Temple and Schur bounds for Fe₄ as a square with coupled diagonals

All 4 sites are Fe³⁺ (s = 5/2). H = Σ J Sᵢ·Sⱼ over 6 bonds (model values, cm⁻¹):
J = 55 on 3–4
J = 50 on 1–2, 1–4, 2–3
J = 40 on 1–3, 2–4
Bound E(S), the lowest energy of total spin S, and find the ground state's spin.

Bounds are rounded outwards (lower ones down, upper ones up), and the squared elements w and the terms of Schur's sum are rounded up. Errors and differences come from the printed numbers.

With S(…) summing spins, H is H₀ = 40 S₁·S₃ + 40 S₂·S₄ + 50 S(1,3)·S(2,4) plus V = 5 S₃·S₄. If S(1,3) and S(2,4) have spins a and b, H₀ has Kambe's levels ε = −5 a(a+1) − 5 b(b+1) + 25 S(S+1) − 700. Also 5 S₃·S₄ ≥ −5×(5/2)×(5/2 + 1) = −43.75.

By Weyl, a sector's nth level is at least its nth ε − 43.75; ρ is this bound for n = 2. Its first Kambe state has ⟨H⟩ = η ≥ E, where each bond of V adds J × projection factors × the dot product of the groups it joins. V's squared elements w to other states follow from 6j symbols, and only nonzero ones are listed. Temple gives E ≥ η − Σw/(ρ − η) if η < ρ. The Schur complement gives E ≥ L if L < ρ and Σ w/(ε − 43.75 − L) ≤ η − L.

S = 0, 6 multiplets: (a, b) = (5, 5) at ε = −1000, (4, 4) at −900, (3, 3) at −820, (2, 2) at −760, …
  η = −1000 + 5×(1/2)×(1/2)×(−30) = −1037.5, and ρ = −943.75.
  To (4, 4) at −900: w = 5²×275/144 < 47.75
  Temple: E ≥ −1037.5 − 47.75/93.75 ≥ −1038.010.
  Schur: L = −1038.007 works, as 47.75/94.257 ≤ 0.5066 ≤ 0.507.

S = 1, 15 multiplets: (a, b) = (5, 5) at ε = −950, (4, 5) at −900, (5, 4) at −900, (4, 4) at −850, …
  η = −950 + 5×(1/2)×(1/2)×(−29) = −986.25, and ρ = −943.75.
  To (4, 5) at −900: w = 5²×3/8 = 9.375
  To (5, 4) at −900: w = 5²×3/8 = 9.375
  To (4, 4) at −850: w = 5²×11/6 < 45.84
  Temple: E ≥ −986.25 − 64.59/42.5 ≥ −987.770.
  Schur: L = −987.173 works, as 9.375/43.423 + 9.375/43.423 + 45.84/93.423 ≤ 0.2159 + 0.2159 + 0.4907 = 0.9225 ≤ 0.923.

Diagonalization certifies −1037.92575 ≤ E(0) ≤ −1037.92574. Errors from that upper end, relative to η − E ≈ −1037.5 + 1037.92574 = 0.42574, with Schur and Ritz keeping the lowest Kambe states exactly:
  Weyl: ≥ −1043.75 (1368%)
  Temple: ≥ −1038.010 (20%)
  1 state: ≥ −1038.007 (19%), ≤ −1037.5 (100%)
  2 states: ≥ −1037.92623 (0.12%), ≤ −1037.9227 (0.71%)
  3 states: ≥ −1037.92576 (<0.01%), ≤ −1037.92573 (<0.01%)
Second-order perturbation theory, −1037.5 − 47.75/100 ≈ −1037.978, is too low by 12% of η − E.

For other spins Weyl gives E(2) ≥ −893.75 from (5, 5), E(3) ≥ −743.75 from (5, 5), E(4) ≥ −543.75 from (5, 5), and no less for the rest. So S = 0 is lowest, by between −987.173 + 1037.92574 = 50.75274 and −986.25 + 1037.92575 = 51.67575 cm⁻¹.